A perturbation series with a proved remainder for a linear rotor in an axial field

A linear rotor has H = L² + V with V = gP and P = −cos θ − 6 cos²θ, in units of its rotational constant. E₀ is its lowest energy. Enclose E₀ for every g ≥ 0.

Bounds are rounded outwards (lower ones down, upper ones up). Percentage gaps come from the rounded numbers as printed.

The ground state has no node, so work among functions of θ alone. Here ∇²ψ = ψ″ + ψ′ cot θ, with weight sin θ. Put c = cos θ ∈ [−1, 1].

For W = w(c) sin θ, E₀ lies between the extremes of the local energy of exp(−∫W), U = V + div W − W², where div W = 2cw − (1 − c²)dw/dc. Expand W = gW₁ + g²W₂, and make U constant order by order. At order k, div Wₖ must be a source's mean minus that source, where ⟨cⁿ⁺²⟩/⟨cⁿ⟩ = (n + 1)/(n + 3) and odd moments vanish.

Order 1. The source is P = −6c² − c, with mean −2. So div W₁ = 6c² + c − 2 and W₁ = (2c + 1/2) sin θ.

Order 2. The source is −W₁² = 4c⁴ + 2c³ − 15c²/4 − 2c − 1/4, with mean 4/5 − 5/4 − 1/4 = −7/10. So div W₂ = −4c⁴ − 2c³ + 15c²/4 + 2c − 9/20 and W₂ = (−4c³/5 − c²/2 + 9c/20 + 1/2) sin θ.

What remains is U = −2g − 7g²/10 + g³A − g⁴W₂², with A = −2W₁W₂ = −16c⁶/5 − 14c⁵/5 + 9c⁴/2 + 21c³/4 − 4c²/5 − 49c/20 − 1/2. Now
  A + 5/4 = (c − 2/5)²[(c + 1)[(1 − c)[(16/5)(c + 67/80)² + 463/2000] + 3317/2500] + 1577/2500] + (1687c/62500 + 2539/62500) ≥ 0
  1/3 − A = (c + 2/3)²[(16/5)(c² − 11c/48 − 2/3)² + (19/144)(c − 62/57)² + 653/10260] + (151/1458 − 5c/108) ≥ 0
and as |cⁿ sin θ| ≤ √(nⁿ/(n + 1)ⁿ⁺¹), |W₂| ≤ (1/20)(3√3 + 20√3/9 + 9/2 + 10) ≤ √(7/5). So
  −2g − 7g²/10 − 5g³/4 − 7g⁴/5 ≤ E₀ ≤ −2g − 7g²/10 + g³/3

At three couplings, the last bounds on E₀ and their gap as a share of the second-order term are
g | lower | upper | numerical (uncertified) | size of that term | gap
1/32 | −0.063224 | −0.063173 | −0.063194 | 0.000684 | 7.5%
1/8 | −0.2638 | −0.2602 | −0.2616 | 0.0109 | 33%
1/2 | −1.419 | −1.133 | −1.224 | 0.175 | 163%